An electron around a charged core in a spherical shell with a Neumann wall: local-energy bounds

In effective atomic units, H = −½∇² − 1/r acts in the 3D continuum region 1 < r < 3, with ψ = 0 at r = 1 and ∂ψ/∂r = 0 at r = 3. Bound E, the lowest level with ℓ = 0, from both sides. Levels are counted within that sector.

Bounds, including intermediate ones, are rounded outwards (lower ones down, upper ones up). Gaps and shortfalls come from the printed numbers.

Since −1/r ≥ −1, and the lowest level without it is at least 0.1169, E ≥ −0.8831.

Put r = 1 + 2x and write the radial function as f(x)/r. On 0 < x < 1,
  Hf = [−(1 + 2x)f″ − 8f]/(8 + 16x).
The boundary conditions are f(0) = 0 and f′(1) = (2/3)f(1). If f > 0 inside, E lies between the extremes of the local energy e = Hf/f (Barta). For e to stay finite, f needs f″(0) = 0.

For f = a₀ + a₁x + a₂x² + a₃x³ that means a₀ = 0, a₂ = 0 and 2a₀ − a₁ − 4a₂ − 7a₃ = 0, so f = 7x − x³ = x(7 − x²). Then e = (−25 + 6x + 4x²)/(28 + 56x − 4x² − 8x³), which is least at x = 0 and greatest at x = 1, so −25/28 ≤ E ≤ −5/24.

Degree 4 allows:
  f = x(4 − 2x² + x³) = 4x − 2x³ + x⁴,
  f′ = 4 − 6x² + 4x³,
  f″ = −12x + 12x²,
  (8 + 16x)·Hf = −20x + 12x² − 8x³ − 8x⁴,
  e = (−5 + 3x − 2x² − 2x³)/(8 + 16x − 4x² − 6x³ + 4x⁴).
Expand both polynomials in x^j(1 − x)^(4 − j):
j | numerator | denominator | ratio
0 | −5 | 8 | −0.625
1 | −17 | 48 | −0.354
2 | −23 | 92 | −0.250
3 | −17 | 66 | −0.258
4 | −6 | 18 | −0.333
The denominators are positive, so f has no other zero and e is a weighted mean of the ratios. Rows 0 and 2 prove −0.625 ≤ E ≤ −0.250.

Degree 7 does better:
  f = x(29 − 27x² + 37x³ − 29x⁴ + 14x⁵ − 3x⁶) = 29x − 27x³ + 37x⁴ − 29x⁵ + 14x⁶ − 3x⁷,
  f′ = 29 − 81x² + 148x³ − 145x⁴ + 84x⁵ − 21x⁶,
  f″ = −162x + 444x² − 580x³ + 420x⁴ − 126x⁵,
  (8 + 16x)·Hf = −70x − 120x² − 92x³ + 444x⁴ − 482x⁵ + 140x⁶ + 24x⁷,
  e = (−35 − 60x − 46x² + 222x³ − 241x⁴ + 70x⁵ + 12x⁶)/(116 + 232x − 108x² − 68x³ + 180x⁴ − 176x⁵ + 100x⁶ − 24x⁷).
Expand both polynomials in x^j(1 − x)^(7 − j):
j | numerator | denominator | ratio
0 | −35 | 116 | −0.3017
1 | −305 | 1044 | −0.2921
2 | −1141 | 3720 | −0.3067
3 | −2133 | 6932 | −0.3077
4 | −2238 | 7528 | −0.2973
5 | −1416 | 4792 | −0.2955
6 | −518 | 1680 | −0.3083
7 | −78 | 252 | −0.3095
Rows 7 and 1, rounded outwards, prove −0.3096 ≤ E ≤ −0.2921. Subdivision sharpens that to −0.3096 ≤ E ≤ −0.2987, with e least at x = 1.

The next level in the sector is Δ ≈ 2.38 higher. Polynomials fitted to flatten e about a numerical solution's energy, checked exactly, give:
degree | lower | upper | gap/Δ | seconds
5 | −0.338 | −0.274 | 0.027 | 0.007
7 | −0.3058 | −0.3027 | 0.0013 | 0.01
9 | −0.30430 | −0.30411 | 8.0e-5 | 0.02
11 | −0.304208 | −0.304195 | 5.5e-6 | 0.02
14 | −0.30420159 | −0.30420137 | 9.2e-8 | 0.02

At E ≈ −0.3042 the eigenfunction's series begins x − 0.928x³ + 1.33x⁴ − 1.34x⁵, and f/29 begins x − 0.931x³ + 1.28x⁴ − x⁵. The printed f of degree 7 has ⟨r⟩ ≈ 2.439, against 2.440 for the eigenfunction (both uncertified). Its bounds are 0.0046 Δ apart, while its mean energy is only 9.4e-7 Δ above E (from unrounded values). The comparison bound falls short of the best upper bound by 0.24 Δ (potential's minimum).

The sector's lowest level of H + g/r is concave in g, with slope ⟨1/r⟩. Local-energy bounds put it above −0.261816 at g = 0.1, above −0.346651 at g = −0.1 and below −0.304201 at g = 0. The two chords give 0.42385 ≤ ⟨1/r⟩ ≤ 0.42450.